An electron in a fourfold-symmetric island with 9 facets

In nm, the crystal is cut out by z ≥ 0, x + z ≤ 7 and x + 2z ≤ 11, with their images under x → −x, y → −y and x ↔ y. Bound the lowest eigenvalue λ of the continuum −∇² with hard walls, and the confinement energy 38.1λ/m meV for an effective mass of m = 0.13 electron masses.

Bounds are rounded outwards (lower ones down, upper ones up). Gaps, percentages and energies in meV come from the printed bounds.

facet | copies | corners | area | distance from (0, 0, 3) | copies×area/distance
z = 0 | 1 | (−7, −7, 0), (7, −7, 0), (7, 7, 0), (−7, 7, 0) | 196 | 3 | 196/3
x + z = 7 | 4 | (7, −7, 0), (7, 7, 0), (3, 3, 4), (3, −3, 4) | 40√2 | 2√2 | 80
x + 2z = 11 | 4 | (3, −3, 4), (3, 3, 4), (0, 0, 11/2) | 9√5/2 | √5 | 18

The volume is 196 + 640/3 + 30 = 1318/3, and a ball of that volume has a lower level (Faber–Krahn), so λ ≥ 0.4437. A trial state that is constant on scaled copies of the surface gives λ ≤ π²Σ(area/distance)/(3×volume) ≈ π²×163.33/(3×439.33), at most 1.224.

The section at height z has the area S = 196 − 56z + 4z² for 0 ≤ z ≤ 4 and 484 − 176z + 16z² for 4 ≤ z ≤ 11/2. By Faber–Krahn in the plane it costs at least V = (2.4048255…)²π/S, so the lowest level of −f″ + Vf is a lower bound. With each slab's least V, integrate −f″ + Vf = 0.606f downwards from f(11/2) = 0:

down to z | largest S | V ≥ | −f′/f
5.25 | 1.000 | 18.1 | 5.36
5 | 4.000 | 4.54 | 2.80
4.75 | 9.000 | 2.01 | 1.87
4.5 | 16.00 | 1.13 | 1.37
4.25 | 25.00 | 0.726 | 1.04
4 | 36.00 | 0.504 | 0.806
3.75 | 42.25 | 0.430 | 0.634
3.5 | 49.00 | 0.370 | 0.495
3.25 | 56.25 | 0.322 | 0.377
3 | 64.00 | 0.283 | 0.270
2.75 | 72.25 | 0.251 | 0.169
2.5 | 81.00 | 0.224 | 0.070
2.25 | 90.25 | 0.201 | −0.032
2 | 100.0 | 0.181 | −0.140
1.75 | 110.3 | 0.164 | −0.261
1.5 | 121.0 | 0.150 | −0.402
1.25 | 132.3 | 0.137 | −0.579
1 | 144.0 | 0.126 | −0.821
0.75 | 156.3 | 0.116 | −1.19
0.5 | 169.0 | 0.107 | −1.89
0.25 | 182.3 | 0.0996 | −3.84
0 | 196.0 | 0.0926 | −140

With no node, λ ≥ 0.606. Among states even under x → −x and y → −y, Liu's Crouzeix–Raviart bound (9446 faces) puts the first two levels above 0.670 and 1.29. Given the second, Lehmann–Goerisch turns each Ritz upper bound into a lower one, here with polynomials on 74 tetrahedra:

degree | functions | lower | upper | gap/upper | time
2 | 89 | 0.728 | 0.771 | 5.6% | 10 ms
3 | 308 | 0.7509 | 0.7532 | 0.31% | 30 ms
4 | 742 | 0.75202 | 0.75244 | 0.056% | 90 ms
6 | 2551 | 0.752251 | 0.752327 | 0.010% | 0.4 s

With 0.752251 ≤ λ ≤ 0.752327, the energy is 220.467 to 220.490 meV, of which Faber–Krahn proves 59% and the slices 81%. The lowest level that is odd under x → −x lies in [1.1741, 1.1752], by the same method, so it is 123.61 to 123.96 meV higher.